Frustrating spins 1 on a gyroelongated square pyramid

All 9 sites have spin s = 1. H = Σ J Sᵢ·Sⱼ over 20 bonds:
J = 1 on 1–5, 1–6, 1–9, 2–6, 2–7, 2–9, 3–7, 3–8, 3–9, 4–5, 4–8, 4–9
J = x on 1–2, 1–4, 2–3, 3–4, 5–6, 5–8, 6–7, 7–8
As x rises from 0, bound the first point x* at which the ground state's total spin changes.

Bounds are rounded outwards (lower ones down, upper ones up), and the intercepts and slopes of the states' lines are rounded up. Percentages come from the printed bounds.

Write H = A + xB. For x ≤ 0, Lieb–Mattis applies to the sublattices {1,2,3,4} and {5…9}, of spins 4×1 = 4 and 5×1 = 5, so S = 1. Let E be the lowest energy with S = 1, and F that of the other 9 sectors. Certified diagonalization (0.5 s) gives, at x = 0:
S | multiplets | energy ≥ | slope ⟨B⟩ ≤
0 | 232 | −13.845 | 4.960
1 | 603 | −15.423 | 7.197
2 | 750 | −14.183 | 7.299
3 | 672 | −12.338 | 7.438
4 | 468 | −9.900 | 7.588
The 5 sectors left out have energy ≥ −6.878.

Split B into solvable pieces, with S(…) summing spins:
  S(1,3)·S(2,4) ≥ −2×(2 + 1) = −6
  S(5,7)·S(6,8) ≥ −2×(2 + 1) = −6
So B ≥ −6 − 6 = −12. By Weyl, F ≥ −14.183 − 12x while E's state at x = 0 gives E ≤ −15.422 + 7.197x, so x* ≥ 1.239/19.197 ≥ 0.0645.

E and F are concave, so they lie above their chords and below their states' lines ⟨A⟩ + x⟨B⟩. The spin holds while one of E's lines is under F's chords, and has changed once one of F's lines is under E's chords. A coarse scan first finds the spin changed at x = 1, so start there.
x = 1: E ≥ −12.712 with line −3.213 − 9.498x, and F ≥ −13.283 (S = 0) with line −2.716 − 10.566x.
  −15.422 + 7.197x minus F's chord is −1.239 at 0 and 5.058 at 1, so x* ≥ 1×1.239/6.297 ≥ 0.19.
  −2.716 − 10.566x minus E's chord is 12.707 at 0 and −0.57 at 1, so x* ≤ 1×12.707/13.277 ≤ 0.96.
x = 0.5: E ≥ −12.113 with line −14.921 + 5.619x, and F ≥ −11.714 (S = 0) with line −13.248 + 3.071x.
  [0, 0.5] is safe: at worst, at 0.5, −12.111 < −11.714.
  −14.921 + 5.619x minus F's chord is −0.3975 at 0.5 and 3.981 at 1, so x* ≥ 0.5 + 0.5×0.3975/4.3785 ≥ 0.54.
  −2.716 − 10.566x minus E's chord is 4.114 at 0.5 and −0.57 at 1, so x* ≤ 0.5 + 0.5×4.114/4.684 ≤ 0.94.
x = 0.7: E ≥ −11.19 with line −13.416 + 3.182x, and F ≥ −11.302 (S = 0) with line −11.901 + 0.858x.
  −14.921 + 5.619x minus F's chord is −0.3975 at 0.5 and 0.3143 at 0.7, so x* ≥ 0.5 + 0.2×0.3975/0.7118 ≥ 0.611.
  −11.901 + 0.858x minus E's chord is 0.641 at 0.5 and −0.1104 at 0.7, so x* ≤ 0.5 + 0.2×0.641/0.7514 ≤ 0.671.
x = 0.65: E ≥ −11.372 with line −14.009 + 4.059x, and F ≥ −11.361 (S = 0) with line −12.347 + 1.519x.
  [0.5, 0.65] is safe: at worst, at 0.65, −11.370 < −11.361.
  −14.009 + 4.059x minus F's chord is −0.00965 at 0.65 and 0.1343 at 0.7, so x* ≥ 0.65 + 0.05×0.00965/0.14395 ≥ 0.6533.
  −12.347 + 1.519x minus E's chord is 0.01235 at 0.65 and −0.0937 at 0.7, so x* ≤ 0.65 + 0.05×0.01235/0.10605 ≤ 0.6559.
x = 0.657: E ≥ −11.3435 with line −13.9387 + 3.9503x, and F ≥ −11.3506 (S = 0) with line −12.2897 + 1.4295x.
  −13.9387 + 3.9503x minus F's chord is −0.010005 at 0.65 and 0.0072471 at 0.657, so x* ≥ 0.65 + 0.007×0.010005/0.0172521 ≥ 0.6540.
  −12.2897 + 1.4295x minus E's chord is 0.011475 at 0.65 and −0.0070185 at 0.657, so x* ≤ 0.65 + 0.007×0.011475/0.0184935 ≤ 0.6544.

So 0.6540 ≤ x* ≤ 0.6544. The width is 0.061% of the lower end, and Weyl's bound reached 9.9% of that end. To first order in x, S = 0 would cross at (−13.845 + 15.423)/(7.197 − 4.96) ≈ 0.705. Classical spins start to cant near 0.500. Further diagonalization finds a ground state with S = 0 at x = 0.656, 1, 1.5 and 2; S = 1 at x = 3, 5 and 10.